Thermal correlation of the spin-½ XXZ model on the simple cubic lattice at T = 25

The infinite simple cubic lattice has a site at each integer (x,y,z). Bonds join sites that differ by (1,0,0), (0,1,0) or (0,0,1). Each site has Pauli matrices X, Y, Z, and H is the sum of −XᵢXⱼ − YᵢYⱼ − 2 ZᵢZⱼ over bonds. Bound ⟨Z₁Z₂⟩, where spin 1 is on the site at (0,0,0) and spin 2 is on the site at (1,0,0), in any equilibrium state at temperature T = 25 that has all of H's symmetries.

Bounds are rounded outwards (lower ones down, upper ones up), unless marked "about". Gaps come from the printed numbers.

In equilibrium no local operator a can lower the free energy, which gives the energy–entropy balance ⟨a†[H,a]⟩/T ≥ ⟨a†a⟩ ln(⟨a†a⟩/⟨aa†⟩). The right side is convex, and so at least its tangent (1 + t)⟨a†a⟩ − c⟨aa†⟩ whenever c ≥ eᵗ.

Number the nearby sites 3 = (−1,0,0), 4 = (0,1,0), 5 = (0,−1,0), 6 = (0,0,1), 7 = (0,0,−1), 8 = (2,0,0), 9 = (1,1,0), 10 = (1,−1,0), 11 = (1,0,1), 12 = (1,0,−1). Then [H, X₁] = 2iZ₁Y₂ + 2iZ₁Y₃ − 4iY₁Z₂ − 4iY₁Z₃ + 2iZ₁Y₄ + 2iZ₁Y₅ − 4iY₁Z₄ − 4iY₁Z₅ + 2iZ₁Y₆ + 2iZ₁Y₇ − 4iY₁Z₆ − 4iY₁Z₇ and [H, Z₁] = 2iY₁X₂ + 2iY₁X₃ − 2iX₁Y₂ − 2iX₁Y₃ + 2iY₁X₄ + 2iY₁X₅ − 2iX₁Y₄ − 2iX₁Y₅ + 2iY₁X₆ + 2iY₁X₇ − 2iX₁Y₆ − 2iX₁Y₇, and so on. Symmetry, with complex conjugation, reduces the averages needed below to m₁ = ⟨Z₁Z₂⟩, m₂ = ⟨X₁X₂⟩, m₃ = ⟨Z₂Z₃⟩, m₄ = ⟨Z₂Z₄⟩, m₅ = ⟨X₂X₃⟩ and m₆ = ⟨X₂X₄⟩. Each inequality is scaled to whole numbers.

For a lower bound:
a = X₁X₂ − Y₁Y₂ has ⟨a†a⟩ = 2 + 2m₁, ⟨aa†⟩ = 2 + 2m₁ and ⟨a†[H,a]⟩ = 80m₁ + 40m₂ + 16m₃ + 64m₄, and with t = 0, c = 1 gives 10m₁ + 5m₂ + 2m₃ + 8m₄ ≥ 0.
a = X₁X₂ + Z₁Z₂ has ⟨a†a⟩ = 2 − 2m₂, ⟨aa†⟩ = 2 − 2m₂ and ⟨a†[H,a]⟩ = 40m₁ + 60m₂ − 8m₅ − 32m₆, and with t = 0, c = 1 gives 10m₁ + 15m₂ − 2m₅ − 8m₆ ≥ 0.
a = X₂ + X₁ + iY₁Z₂ has ⟨a†a⟩ = 3 − 2m₁ + 4m₂, ⟨aa†⟩ = 3 + 2m₁ and ⟨a†[H,a]⟩ = −4 + 68m₁ + 44m₂ − 8m₃ − 32m₄ + 4m₅ + 16m₆, and with t = 1/8, c = 17/15 gives −81 + 4342m₁ − 1644m₂ − 192m₃ − 768m₄ + 96m₅ + 384m₆ ≥ 0.
a = X₂ − X₁ − iY₁Z₂ + iZ₁Y₂ has ⟨a†a⟩ = 4 − 4m₁ − 8m₂, ⟨aa†⟩ = 4 + 4m₁ and ⟨a†[H,a]⟩ = −24 + 104m₁ + 128m₂ − 16m₃ − 64m₄ − 16m₅ − 64m₆, and with t = −1/8, c = 23/26 gives −599 + 7279m₁ + 7878m₂ − 416m₃ − 1664m₄ − 416m₅ − 1664m₆ ≥ 0.
Added with weights 1288, 369, 12, 1, these make −1571 + 75953m₁ + 125m₂ − 144m₃ − 576m₄ − 2m₅ − 8m₆ ≥ 0. As no m exceeds 1 in size, m₁ ≥ 716/75953, about 0.009.

For an upper bound:
a = X₁X₂ + Y₁Y₂ has ⟨a†a⟩ = 2 − 2m₁, ⟨aa†⟩ = 2 − 2m₁ and ⟨a†[H,a]⟩ = 80m₁ + 40m₂ − 16m₃ − 64m₄, and with t = 0, c = 1 gives 10m₁ + 5m₂ − 2m₃ − 8m₄ ≥ 0.
a = X₂ − iZ₁Y₂ has ⟨a†a⟩ = 2 + 2m₁, ⟨aa†⟩ = 2 − 2m₁ and ⟨a†[H,a]⟩ = 8 + 48m₁ + 40m₂ + 8m₃ + 32m₄, and with t = 1/2, c = 5/3 gives 49 − 331m₁ + 120m₂ + 24m₃ + 96m₄ ≥ 0.
a = X₂ − X₁ + iY₁Z₂ − iZ₁Y₂ has ⟨a†a⟩ = 4 + 4m₁, ⟨aa†⟩ = 4 − 4m₁ − 8m₂ and ⟨a†[H,a]⟩ = 24 + 104m₁ + 80m₂ + 16m₃ + 64m₄, and with t = 1/2, c = 5/3 gives 61 − 319m₁ − 380m₂ + 24m₃ + 96m₄ ≥ 0.
Added with weights 132, 7, 4, these make 587 − 2273m₁ − 20m₂ ≥ 0. As no m exceeds 1 in size, m₁ ≤ 607/2273, about 0.267.

Imposing this for every a on k connected sites, at 12 equally spaced t up to ±0.55, with stationarity and positive density matrices on k + 1 sites, is a semidefinite program. Gaps are relative to a 14-site cluster's uncertified 0.079.
k | shapes of k sites | unknown averages | m₁ ≥ | m₁ ≤ | gap | time
1 | 1 | 2 | −0.336 | 1.000 | 1691% | 0.1 s
2 | 1 | 6 | 0.021 | 0.247 | 286% | 0.2 s
3 | 2 | 69 | 0.043 | 0.183 | 177% | 2 s

At k = 3, the range is [−1.000, 1.000] without the balance inequalities, [0.042, 0.536] with only the negative t, [0.040, 0.185] with only the positive t, and [0.041, 0.191] with four t up to ±0.45. Leaving out stationarity changes neither end by as much as 0.001. At other temperatures, with the t spaced to suit, it is [0.017, 0.024] at T = 100, [0.029, 0.058] at T = 50, [0.033, 0.661] at T = 25/2 and [−0.039, 1.000] at T = 25/4.